Weighted cluster bounds for the t–J model on a chain with triangles, four-rings and four sites per cell at n = 1/2

Spin-½ electrons move on an infinite one-dimensional lattice with sites A, B, C and D in each cell, and the operators c are projected so that no site is doubly occupied. Each cell's bonds, with the far end's cell offset in brackets, are of five types:
  α: A–B
  β: A–C, A–C(1)
  γ: B–D, B–D(1)
  δ: C–D
  ζ: B–B(1)
Coordination numbers are 3 for A, C and D, and 5 for B.

  H = Σ_bonds [−t T_ij + J(S_i·S_j − (1/4) n_i n_j)],

with T_ij = Σ_σ (c†_iσ c_jσ + h.c.), n_i = n_i↑ + n_i↓ and S_i the spin at i. Here t = −1 and J = 2. There are n = 1/2 electrons per site, or 2 per cell, and e is the ground-state energy per site. How well do clusters of 2 to 10 sites bound e from below?

Bounds are rounded outwards (lower ones down, upper ones up), and levels are rounded down unless marked “about”. Unless stated otherwise, gaps and percentages come from the printed numbers.

Single bonds. Sharing each site's terms equally among its bonds writes H − μ Σ n_i, with μ = −3, as a sum of two-site operators h.
  α, 1 per cell (1 = A, 2 = B): h = T_12 + 2 S_1·S_2 − 0.5 n_1 n_2 + n_1 + 0.6 n_2. With N = 0 to 2 electrons the lowest levels are 0, 0.8 − 0.2√26 ≥ −0.2199 and −0.4.
  β, 2 per cell (1 = A, 2 = C): h = T_12 + 2 S_1·S_2 − 0.5 n_1 n_2 + (n_1 + n_2). The levels are 0, 0 and 0.
  γ, 2 per cell (1 = B, 2 = D): h = T_12 + 2 S_1·S_2 − 0.5 n_1 n_2 + 0.6 n_1 + n_2. The levels are 0, 0.8 − 0.2√26 ≥ −0.2199 and −0.4.
  δ, 1 per cell (1 = C, 2 = D): the same h as β.
  ζ, 1 per cell (1 = B, 2 = B): h = T_12 + 2 S_1·S_2 − 0.5 n_1 n_2 + 0.6(n_1 + n_2). The levels are 0, −0.4 and −0.8.
A cell has ⟨Σ n_i⟩ = 2, so e ≥ [−0.4 + 2 × (0) + 2 × (−0.4) + 0 − 0.8 − 3 × 2]/4 = −2.0000.

Upper bounds come from trial states. Uncorrelated sites, filled at random, have energy −0.21875. A Fermi sea with one fixed spin direction on each site (hardly any net spin) gives e ≤ −0.8805. Matrix-product states of bond dimension 16, 40 and 100 give e ≤ −1.2651, −1.2735 and −1.2744. A gap is the distance from a lower bound to −1.2744, relative to the energy −0.21875 + 1.2744 ≈ 1.0557 gained over the uncorrelated sites.

Anderson's clusters. Averaging a ground state over the lattice's symmetries keeps its energy and gives equivalent terms equal means. So if a cluster operator h has the same total coefficient, for each type of term, as one cell of H − μ Σ n_i, then 4e − 2μ = ⟨h⟩, which is at least the lowest level λ of h over all sectors of particle number and Sᶻ. Each bound has its own best μ, and a cluster's means refer to a mixture of the lowest states of h with the right density. Several clusters (I, II, …) may share h, and then their λ add. In equal sharing, each of them counts once for every symmetric copy that it has per cell. The table gives the lower bound on e when each total is shared equally, and when the shares are optimized. Sites are named by position, so B1 is site B of cell 1.
row | sites | shape | bonds | largest sector | equal weights | optimized | gap | seconds
(a) | B0 B1 D1; A0 B0 C0; A0 C0 D0 | triangle; path; path | 2γ 1ζ; 1α 1β; 1β 1δ | 6 | −1.7464 | −1.6400 | 35% | 0.1
(b) | A0 B0 C0 D0; B0 B1 C1 D1 | 4-ring; triangle, one dangling site | 1α 1β 1γ 1δ; 2γ 1δ 1ζ | 12 | −1.7807 | −1.5578 | 27% | 0.2
(c) | A0 B0 B1 C1 D1 | triangle, 4-ring | 1α 1β 2γ 1δ 1ζ | 30 | −1.4397 | −1.4257 | 14% | 0.1
(d) | A0 B0 A1 B1 C1 D1 | triangle, two 4-rings | 2α 2β 2γ 1δ 1ζ | 90 | −1.3826 | −1.3826 | 10% | <0.1
(e) | A0 B0 C0 D0 B1 C1 D1 | triangle, two 4-rings | 1α 2β 3γ 2δ 1ζ | 210 | −1.4123 | −1.3516 | 7.3% | 0.4
(f) | A0 B0 C0 A1 B1 C1 D1 | triangle, two 4-rings, one dangling site | 2α 3β 2γ 1δ 1ζ | 210 | −1.4266 | −1.3642 | 8.5% | 0.4
(g) | A0 B0 C0 D0 A1 B1 C1 D1 | triangle, three 4-rings | 2α 3β 3γ 2δ 1ζ | 560 | −1.4309 | −1.3413 | 6.3% | 0.6
(h) | B0 A1 B1 C1 D1 B2 C2 D2 | two triangles, two 4-rings | 1α 2β 4γ 2δ 2ζ | 560 | −1.3466 | −1.3101 | 3.4% | 0.3
(i) | A0 B0 A1 B1 C1 D1 B2 C2 D2 | two triangles, three 4-rings | 2α 3β 4γ 2δ 2ζ | 1680 | −1.3588 | −1.2982 | 2.3% | 3
(j) | A0 B0 A1 B1 C1 D1 A2 B2 C2 D2 | two triangles, four 4-rings | 3α 4β 4γ 2δ 2ζ | 4200 | −1.3399 | −1.2933 | 1.8% | 6
With equal weights (b), (e), (f), (g) and (i) each lose to some smaller cluster. Optimized, (h) with 8 sites beats every equal-weight row.

Number the sites as listed, from 1. Row (a) has bonds γ 13 23, ζ 12 in I, α 12, β 13 in II and β 12, δ 23 in III. Its optimized weights, at μ = −3.16, round to
  h on I = 2(T_13 + T_23)/2 + T_12 + 4(S_1·S_3 + S_2·S_3)/2 + 2 S_1·S_2 − (n_1 n_3 + n_2 n_3)/2 − 0.5 n_1 n_2 + 2.85(n_1 + n_2)/2 + 1.91 n_3.
  h on II = T_12 + 1.66 T_13 + 2 S_1·S_2 + 2.62 S_1·S_3 − 0.5 n_1 n_2 − 1.32 n_1 n_3 + 2.87 n_1 + 0.31 n_2 + 1.96 n_3.
  h on III = 0.34 T_12 + T_23 + 1.38 S_1·S_2 + 2 S_2·S_3 + 0.32 n_1 n_2 − 0.5 n_2 n_3 + 0.29 n_1 + 1.2 n_2 + 1.25 n_3.
With 0, 1, 2, … electrons the lowest levels are about 0.000, 0.42, −0.005, 1.76 on I; 0.00, −0.232, −0.237, 0.98 on II; 0.000, 0.0005, −0.002, 0.83 on III. The proved minima give e ≥ [−0.0048 − 0.2366 − 0.0023 − 3.16 × 2]/4 ≥ −1.6410. A separate certificate, not shown, has less rounded coefficients, and its own minima over all particle numbers give −1.6400.

Row (c) has bonds α 12, β 14, γ 25 35, δ 45, ζ 23. Its optimized weights, at μ = −2.44, round to
  h = T_12 + 2 T_14 + 0.8 T_25 + 1.2 T_35 + T_45 + T_23 + 2 S_1·S_2 + 4 S_1·S_4 + 1.07 S_2·S_5 + 2.93 S_3·S_5 + 2 S_4·S_5 + 2 S_2·S_3 − 0.5 n_1 n_2 − n_1 n_4 − 0.36 n_2 n_5 − 0.64 n_3 n_5 − 0.5 n_4 n_5 − 0.5 n_2 n_3 + 2.44 n_1 + 1.15 n_2 + 1.29 n_3 + 2.44 n_4 + 2.44 n_5.
The levels are about 0.00, −0.40, −0.824, −0.822, −0.76, 0.71. The proved minimum gives e ≥ [−0.8241 − 2.44 × 2]/4 ≥ −1.4261. A separate certificate with less rounded coefficients gives −1.4257.

Row (h) has bonds α 23, β 24 27, γ 15 35 38 68, δ 45 78, ζ 13 36. In its certificate, at μ = −1.79, h is the sum over rows of the coefficient times the average of the operators.
operators | equal share | mean at equal shares (uncertified) | optimized coefficient, rounded
T_ij on γ bonds, total 2:
  T_15, T_68 | 1/2 | −0.48 | 0.72
  T_35, T_38 | 1/2 | −0.18 | 1.28
S_i·S_j on γ bonds, total 4:
  S_1·S_5, S_6·S_8 | 1/2 | −0.03 | 1.39
  S_3·S_5, S_3·S_8 | 1/2 | −0.11 | 2.61
n_i n_j on γ bonds, total −1:
  n_1 n_5, n_6 n_8 | 1/2 | 0.09 | −0.69
  n_3 n_5, n_3 n_8 | 1/2 | 0.32 | −0.31
n_i on B, total 1.79:
  n_1, n_6 | 2/3 | 0.37 | 0.94
  n_3 | 1/3 | 0.79 | 0.85
The terms that leave no choice add T_23 + 2(T_24 + T_27)/2 + (T_45 + T_78)/2 + (T_13 + T_36)/2 + 2 S_2·S_3 − 0.5 n_2 n_3 + 4(S_2·S_4 + S_2·S_7)/2 − (n_2 n_4 + n_2 n_7)/2 + 2(S_4·S_5 + S_7·S_8)/2 − 0.5(n_4 n_5 + n_7 n_8)/2 + 2(S_1·S_3 + S_3·S_6)/2 − 0.5(n_1 n_3 + n_3 n_6)/2 + 1.79 n_2 + 1.79(n_4 + n_7)/2 + 1.79(n_5 + n_8)/2.
The levels are about 0.00, −0.86, −1.654, −1.650, −1.661, −1.659, −1.60, −1.32, −1.05. The proved minimum gives e ≥ [−1.6606 − 1.79 × 2]/4 ≥ −1.3102. A separate certificate with less rounded coefficients gives −1.3101. Equal weights let ⟨n_3⟩ exceed ⟨n_1⟩ by 0.42, and the optimum brings both to about 0.65.

Reweighting (h) gains 0.0365, or 51% of its gap at equal weights. By the unrounded bounds of separate runs, reweighting only n_i n_j gives 56% of that gain, only n_i gives 53%, only T_ij gives 17% and only S_i·S_j gives 10%. Reweighting all but n_i n_j gives 99%, all but n_i gives 93%, all but T_ij gives 82% and all but S_i·S_j gives 85%.

The gap 0.0357 of (h) splits among the terms of H by the difference of their uncertified means:
term | coefficient per site | mean in the bound | in the best trial state | part of the gap
T_ij on α bonds | 0.25 | −0.4292 | −0.4546 | −0.0064
T_ij on β bonds | 0.5 | −0.5743 | −0.4923 | 0.0410
T_ij on γ bonds | 0.5 | −0.3690 | −0.3990 | −0.0150
T_ij on δ bonds | 0.25 | −0.4940 | −0.5441 | −0.0125
T_ij on ζ bonds | 0.25 | −0.3472 | −0.2498 | 0.0244
S_i·S_j on α bonds | 0.5 | −0.1464 | −0.2022 | −0.0279
n_i n_j on α bonds | −0.125 | 0.3430 | 0.3463 | −0.0004
S_i·S_j on β bonds | 1 | −0.1166 | −0.0755 | 0.0411
n_i n_j on β bonds | −0.25 | 0.1947 | 0.1888 | 0.0015
S_i·S_j on γ bonds | 1 | −0.0474 | −0.0421 | 0.0053
n_i n_j on γ bonds | −0.25 | 0.1831 | 0.2053 | −0.0056
S_i·S_j on δ bonds | 0.5 | −0.0614 | −0.0714 | −0.0050
n_i n_j on δ bonds | −0.125 | 0.1148 | 0.1105 | 0.0005
S_i·S_j on ζ bonds | 0.5 | −0.1067 | −0.1056 | 0.0006
n_i n_j on ζ bonds | −0.125 | 0.3840 | 0.4316 | −0.0060
These approximate parts add up to 0.0356.

Result: −1.2933 ≤ e ≤ −1.2744, a gap of 1.8%. The lower bound comes from row (j), by a separate certificate that is not shown. The best mean-field energy found, −0.8805, is too high by 0.3939 to 0.4128.